Temple's inequality for a sech-type well in two-dimensional hyperbolic space

(a) A particle in two-dimensional hyperbolic space of curvature −1 has H = −∇² + V with V = −4 sech²r − sech⁴r (ħ²/2m = 1), where r is the distance from a fixed point. E₀ is its lowest energy. Enclose E₀ from the mean and variance of H in simple states, with a proved bound on the next level.
(b) As in (a), with V = −4 sech²r − 4 sech⁴r.
(c) As in (a), with V = −4 sech²r − 6 sech⁴r.

Bounds are rounded outwards (lower ones down, upper ones up), and energy variances are rounded up. Gaps and percentages come from the rounded numbers as printed.

(a) The ground state has no node, so work among radial states. Here ∇²ψ = ψ″ + ψ′ coth r, with weight sinh r. Put y = sech²r ∈ (0, 1], so that y′ = −2y tanh r, tanh²r = 1 − y and V = −4y − y².

Let E₁ be the bottom of the rest of the spectrum in this sector. The Pöschl–Teller potential V₀ = −6y has levels eₙ = 1/4 − (3/2 − 2n)² for n < 3/4, and a continuum from 1/4. Since
  V − V₀ = 2y − y² = y(2 − y) ≥ 0
min–max gives E₁ ≥ 1/4.

If E₁ ≥ ρ, then (H − E₀)(H − ρ) ≥ 0, so a state of mean energy η < ρ and variance σ² gives Temple's bounds η − σ²/(ρ − η) ≤ E₀ ≤ η. Take ρ = 1/4.

For ψ = φ = (sech r)^(11/6), (H + 55/36)ψ = (43y/36 − y²)φ. Averaging over the normalized φ², ⟨yⁿ⁺¹⟩/⟨yⁿ⟩ = (3n + 4)/(3n + 7), so ⟨y⟩ = 4/7, ⟨y²⟩ = 2/5, ⟨y³⟩ = 4/13 and ⟨y⁴⟩ = 1/4. Then
  (ψ, (H + 55/36)ψ) = ⟨43y/36 − y²⟩ = 43/63 − 2/5 = 89/315
  ‖(H + 55/36)ψ‖² = ⟨1849y²/1296 − 43y³/18 + y⁴⟩ = 1849/3240 − 86/117 + 1/4 = 3607/42120
so η = −55/36 + 89/315 = −523/420 and σ² = 3607/42120 − (89/315)² < 0.00581. Thus E₀ ≥ −523/420 − 0.00581/(1/4 + 523/420) > −1.2492.

So −1.2492 ≤ E₀ ≤ −1.2452, a gap of 0.27% of the binding energy (1.50 below the continuum at 1/4). Numerically (uncertified) E₀ ≈ −1.24679. On the same scale the lower bound misses it by 0.16%, and the upper by 0.11%. By Eckart's inequality this state has a squared overlap of at least (ρ − η)/(ρ − E₀) ≥ (157/105)/(1/4 + 1.2492) ≥ 0.9973 with the true one.

(b) Put y = sech²r ∈ (0, 1], so that y′ = −2y tanh r, tanh²r = 1 − y and V = −4y − 4y².

The Pöschl–Teller potential V₀ = −35y/4 has levels eₙ = 1/4 − (2 − 2n)² for n < 1, and a continuum from 1/4. Since
  V − V₀ = 19y/4 − 4y² = y(19/4 − 4y) ≥ 0
min–max gives E₁ ≥ 1/4.

Take ρ = 1/4.

For ψ = φ = (sech r)^(5/2), (H + 15/4)ψ = (19y/4 − 4y²)φ. Averaging over the normalized φ², ⟨yⁿ⁺¹⟩/⟨yⁿ⟩ = (n + 2)/(n + 3), so ⟨y⟩ = 2/3, ⟨y²⟩ = 1/2, ⟨y³⟩ = 2/5 and ⟨y⁴⟩ = 1/3. Then
  (ψ, (H + 15/4)ψ) = ⟨19y/4 − 4y²⟩ = 19/6 − 2 = 7/6
  ‖(H + 15/4)ψ‖² = ⟨361y²/16 − 38y³ + 16y⁴⟩ = 361/32 − 76/5 + 16/3 = 679/480
so η = −15/4 + 7/6 = −31/12 and σ² = 679/480 − (7/6)² = 77/1440. Thus E₀ ≥ −31/12 − (77/1440)/(1/4 + 31/12) = −3539/1360 > −2.6023.

So −2.6023 ≤ E₀ ≤ −2.5833, a gap of 0.67% of the binding energy (2.84 below the continuum at 1/4). Numerically (uncertified) E₀ ≈ −2.58865. On the same scale the lower bound misses it by 0.48%, and the upper by 0.19%. By Eckart's inequality this state has a squared overlap of at least (ρ − η)/(ρ − E₀) ≥ (17/6)/(1/4 + 2.6023) ≥ 0.9933 with the true one.

(c) Put y = sech²r ∈ (0, 1], so that y′ = −2y tanh r, tanh²r = 1 − y and V = −4y − 6y².

The Pöschl–Teller potential V₀ = −12y has levels eₙ = 1/4 − (5/2 − 2n)² for n < 5/4, and a continuum from 1/4. Since
  V − V₀ = 8y − 6y² = y(8 − 6y) ≥ 0
min–max gives E₁ ≥ 0.

Take ρ = 0.

For ψ = φ = sech³r, (H + 6)ψ = (8y − 6y²)φ. Averaging over the normalized φ², ⟨yⁿ⁺¹⟩/⟨yⁿ⟩ = (2n + 5)/(2n + 7), so ⟨y⟩ = 5/7, ⟨y²⟩ = 5/9, ⟨y³⟩ = 5/11 and ⟨y⁴⟩ = 5/13. Then
  (ψ, (H + 6)ψ) = ⟨8y − 6y²⟩ = 40/7 − 10/3 = 50/21
  ‖(H + 6)ψ‖² = ⟨64y² − 96y³ + 36y⁴⟩ = 320/9 − 480/11 + 180/13 = 7420/1287
so η = −6 + 50/21 = −76/21 and σ² = 7420/1287 − (50/21)² < 0.0965. Thus E₀ ≥ −76/21 − 0.0965/(76/21) > −3.6458.

So −3.6458 ≤ E₀ ≤ −3.6190, a gap of 0.69% of the binding energy (3.88 below the continuum at 1/4). Numerically (uncertified) E₀ ≈ −3.62982. On the same scale the lower bound misses it by 0.41%, and the upper by 0.28%. By Eckart's inequality this state has a squared overlap of at least (ρ − η)/(ρ − E₀) ≥ (76/21)/(3.6458) ≥ 0.9926 with the true one.